Rydberg blockade on a 10-site fragment of the face-centred cubic lattice, at detuning Δ = 1

Among 10 atoms, the blockaded pairs are 1–2, 1–5, 2–3, 2–4, 2–5, 3–5, 4–6, 5–6, 5–7, 6–8, 6–9, 6–10, 7–9, 8–9, 9–10. No such pair may be doubly excited. In units of half the Rabi frequency, H = −Σ σˣᵢ − Δk on the allowed configurations, where k counts excited atoms and Δ = 1. Bound the lowest energy E₀.

Bounds, including those on Hψ/ψ, ⟨k⟩ and the cliques' levels, are rounded outwards (lower ones down, upper ones up). Widths come from the printed bounds.

Keeping the blockade only inside the cliques {1,2,5}, {3}, {4}, {6,8,9}, {7}, {10} enlarges the space, which can only lower the energy. Each clique is then a superatom whose drive grows as √size, with lowest level −(1 + √(1 + 4×3))/2 > −2.303 and −(1 + √(1 + 4×1))/2 > −1.619, so E₀ ≥ −2×2.303 − 4×1.619 = −11.082.

Off-diagonal elements are ≤ 0, so E₀ ≥ min Hψ/ψ for any ψ > 0 (Barta). The N(k) configurations with k excitations leave at most F(k) atoms free to be excited. Take ψ = 1.13ᵏ. Then Hψ/ψ (last column) is lowest for an excited set that leaves the most free:
k | N | such a set | its free atoms | F | −k/1.13 − k − 1.13F ≥
0 | 1 | {} | {1…10} | 10 | −11.3
1 | 10 | {1} | {3,4,6…10} | 7 | −9.8
2 | 30 | {1,3} | {4,6…10} | 6 | −10.55
3 | 34 | {1,3,4} | {7,8,9,10} | 4 | −10.18
4 | 19 | {1,3,4,7} | {8,10} | 2 | −9.8
5 | 6 | {1,3,4,7,8} | {10} | 1 | −10.56
6 | 1 | {1,3,4,7,8,10} | {} | 0 | −11.31
So this ψ gives E₀ ≥ −11.31. From above, ψ = 2ᵏ weights the rows by N×4ᵏ ≈ 1, 40, 480, 2176, 4864, 6144, 4096. The unrounded weights give ⟨k⟩ ≥ 4.622, so E₀ ≤ −(1 + 2/2)⟨k⟩ ≤ −9.24.

Now let ψ be any function of k. Barta gives E₀ ≥ −10.23 if every ratio r(k) = ψ(k+1)/ψ(k) has F(k)r(k) ≤ 10.23 − k − k/r(k−1). Rounding each down:
  r(0) = 10.23/10 → 1.023
  r(1) = (10.23 − 1 − 1/1.023)/7 → 1.178
  r(2) = (10.23 − 2 − 2/1.178)/6 → 1.088
  r(3) = (10.23 − 3 − 3/1.088)/4 → 1.118
  r(4) = (10.23 − 4 − 4/1.118)/2 → 1.326
  r(5) = (10.23 − 5 − 5/1.326)/1 → 1.459
and finally 10.23 − 6 − 6/1.459 ≈ 0.12 ≥ 0. This is a tridiagonal eigenproblem with squared off-diagonals (k+1)F(k) = 10, 14, 18, 16, 10, 6. Rayleigh's upper bound replaces F(k) by its mean (k+1)N(k+1)/N(k), giving 10, 2²×30/10 ≈ 12.0, 3²×34/30 ≈ 10.2, 4²×19/34 ≈ 8.94, 5²×6/19 ≈ 7.89, 6²×1/6 ≈ 6.00.

Or each excited atom brings its own factor:
atoms | neighbours | factor | true occupation ≈
1, 3, 8, 10 | 1: {2,5} | 1.46 | 0.71
4, 7 | 4: {2,6} | 1.49 | 0.71
2, 9 | 2: {1,3,4,5} | 0.31 | 0.002
5, 6 | 5: {1,2,3,6,7} | 0.31 | 0.002
Of the 101 configurations, none is worse than the first of these three:
  {2,6,7} excited, none free: −3 − 2/0.31 − 1/1.49 ≥ −10.123
  {1,3,4,7,8,10} excited, none free: −6 − 4/1.46 − 2/1.49 ≥ −10.083
  none excited, all free: −4×1.46 − 4×0.31 − 2×1.49 ≥ −10.060
So E₀ ≥ −10.123, against −11.31 with one factor.

Barta's and Rayleigh's bounds, each optimized separately, with parameters counted after symmetry and widths relative to the 3.73225 that driving provably gains below −6:
  ψ(k), from the two tridiagonal eigenvalues (6 parameters): [−10.2202, −9.2650], 26%
  a factor per excited atom (4 parameters): [−10.0778, −9.7310], 9.3%
  × a function of k (9 parameters): [−9.8098, −9.7316], 2.1%
  × a factor per free atom (12 parameters): [−9.7491, −9.7322], 0.45%
  × second-neighbour pair factors (18 parameters): [−9.73313, −9.73225], 0.024%
  eigenvector (all 101 configurations): [−9.73226, −9.73225]

Elsewhere ψ(k) gives [−2.18, −2.08] at Δ = −4, [−7.00, −5.78] at Δ = 0, [−14.64, −14.24] at Δ = 2 and [−120.30, −120.29] at Δ = 20. For large Δ the ends approach −6Δ − 6/Δ and −6Δ − 6.00/Δ.